Lowest level of a polyomino of 17 squares with repulsive and attractive walls

· A B C ·
· D E F ·
G H I J K
L M N O P
Q · · · ·

In the union of these 17 unit squares, a particle has the energy ∫|∇ψ|² + ∮αψ², so that ∂ψ/∂n + αψ = 0 on the boundary. Here α = −0.5 along the left of GLQ, the right of KP and the top of K; and α = 3 on every other wall. Bound the lowest eigenvalue λ, in the continuum, and decide its sign. Also bound s = ∫ψ² over the walls with α = −0.5, for the normalized ground state.

Bounds are rounded outwards (lower ones down, upper ones up). Gaps and the bounds on s come from the printed numbers.

A constant ψ gives λ ≤ (3×14 − 0.5×6)/17 = 39/17. Along a straight run of squares, the energy per unit probability is at least the lowest level of an interval with the same length and end coefficients.

direction | runs | length | α at the ends | level ≥
along x | ABC, DEF | 3 | 3, 3 | 0.7411
along x | GHIJK, LMNOP | 5 | −0.5, −0.5 | −0.3176
along x | Q | 1 | −0.5, 3 | 0.5362
along y | ADHM, BEIN, CFJO | 4 | 3, 3 | 0.4553
along y | GLQ | 3 | 3, 3 | 0.7411
along y | KP | 2 | −0.5, 3 | −0.0953

No square's two runs are cheaper than K's, so slicing gives λ ≥ −0.4129.

From above, try a piecewise bilinear ψ with these corner values:

 ·  0  0  0  0  ·
 ·  0  1  1  0  ·
 0  0  1  2  5 20
 1  1  1  3  6 11
 1  0  0  1  2  3
 0  0  ·  ·  ·  ·

Summed over A to Q, ∫|∇ψ|² = (4 + 6 + 4 + 6 + 4 + 76 + 6 + 4 + 16 + 60 + 796 + 4 + 6 + 28 + 82 + 286 + 4)/6 = 232 and ∫ψ² = (4 + 12 + 4 + 12 + 58 + 178 + 12 + 22 + 118 + 606 + 4342 + 22 + 12 + 70 + 364 + 1228 + 4)/36 = 589/3. The integral of ψ² is 478 where α = −0.5 and 52/3 where α = 3. So λ ≤ 135/589 ≤ 0.2293.

Hersch's method gives each shared edge its own number p, and adds p∫ψ² over that edge to the energy on one side and −p∫ψ² on the other, which changes nothing in total. Each square then separates into intervals with these Robin coefficients at their ends (α at walls), and λ is at least the lowest square's level. The table gives each interval's two coefficients and its ground state, with rounded constants and coordinates measured within the square, and adds up the exact levels, each rounded down.

square | x ends: ground state | y ends: ground state | level ≥
A | (3, −0.8): sinh(0.340x + 0.11) | (−0.7, 3): sin(0.336(1−y) + 0.11) | −0.1158 + 0.1128 = −0.0030
B | (0.8, 0.2): cos(0.926x − 0.71) | (−1.1, 3): sinh(0.936(1−y) + 0.32) | 0.8566 − 0.8755 = −0.0189
C | (−0.2, 3): sin(1.05(1−x) + 0.34) | (−1.2, 3): sinh(1.07(1−y) + 0.37) | 1.0948 − 1.1551 = −0.0603
D | (3, −0.7): sin(0.336x + 0.11) | (−0.4, 0.7): sin(0.135(1−y) + 0.19) | 0.1128 + 0.0181 = 0.1309
E | (0.7, −0.7): exp(0.7x) | (−0.2, 1.1): sin(0.720(1−y) + 0.58) | −0.4900 + 0.5187 = 0.0287
F | (0.7, 3): sin(1.53(1−x) + 0.47) | (−1.5, 1.2): cosh(1.52(1−y) + 1.1) | 2.3373 − 2.3012 = 0.0361
G | (−0.5, −0.7): cosh(1.16x − 0.46) | (0, 3): cos(1.19y) | −1.3454 + 1.4219 = 0.0765
H | (0.7, −0.8): cosh(0.826x + 1.2) | (0.3, 0.4): cos(0.812y − 0.35) | −0.6818 + 0.6590 = −0.0228
I | (0.8, −0.7): sinh(0.668x + 1.2) | (0.2, 0.2): cos(0.622y − 0.31) | −0.4456 + 0.3870 = −0.0586
J | (0.7, −1.2): cosh(1.26x + 0.63) | (0.6, 1.5): cos(1.29y − 0.43) | −1.5791 + 1.6731 = 0.0940
K | (1.2, −0.5): sin(0.285x + 0.23) | (0.7, −0.5): sinh(0.375y + 0.60) | 0.0809 − 0.1408 = −0.0599
L | (−0.5, −0.1): cosh(0.825(1−x) − 0.12) | (0.9, 0): cos(0.827(1−y)) | −0.6803 + 0.6845 = 0.0042
M | (0.1, −0.7): cosh(0.909x + 0.11) | (3, −0.3): sin(0.958y + 0.31) | −0.8270 + 0.9181 = 0.0911
N | (0.7, −1): cosh(1.05x + 0.80) | (3, −0.2): sin(1.05y + 0.34) | −1.1030 + 1.0948 = −0.0082
O | (1, −0.7): sinh(0.604x + 0.70) | (3, −0.6): sin(0.574y + 0.19) | −0.3645 + 0.3300 = −0.0345
P | (0.7, −0.5): sinh(0.375x + 0.60) | (3, −0.7): sin(0.336y + 0.11) | −0.1408 + 0.1128 = −0.0280
Q | (−0.5, 3): sin(0.732(1−x) + 0.24) | (3, −0.9): sinh(0.597y + 0.20) | 0.5362 − 0.3564 = 0.1798

Hence λ ≥ −0.0603, set by C. Subdividing tightens this. Each row below uses the optimal p on its grid for the lower bound, and Rayleigh–Ritz with piecewise biquadratic functions for the upper one. The best trial state's kinetic energy is 1.13. Graded parts grow as 1:3:5:… from both ends.

parts per side | numbers p | functions | lower | upper | gap/kinetic energy | time
1 | 24 | 89 | −0.0353 | 0.0810 | 10% | 8 ms
2 equal | 116 | 313 | 0.0011 | 0.0591 | 5.1% | 20 ms
4 graded | 504 | 1169 | 0.0308 | 0.0472 | 1.5% | 60 ms
8 graded | 2096 | 4513 | 0.0406 | 0.0450 | 0.39% | 0.2 s
16 graded | 8544 | 17729 | 0.0435 | 0.0447 | 0.11% | 1.3 s

The attraction is too weak to pull λ below zero, which row 2 above is the first to prove.

If α = −0.5 is changed to β, the old ground state shows that the new level is at most 0.0447 + (β + 0.5)s.

β | lower | upper | hence
−0.75 | −0.6917 | −0.6894 | s ≤ 2.95
−0.55 | −0.0853 | −0.0832 | s ≤ 2.60
−0.45 | 0.1609 | 0.1629 | s ≥ 2.32
−0.25 | 0.5298 | 0.5314 | s ≥ 1.94

The best biquadratic trial state has s = 2.46, with 59.1% along the right of KP, 40.8% along the top of K and 0.1% along the left of GLQ.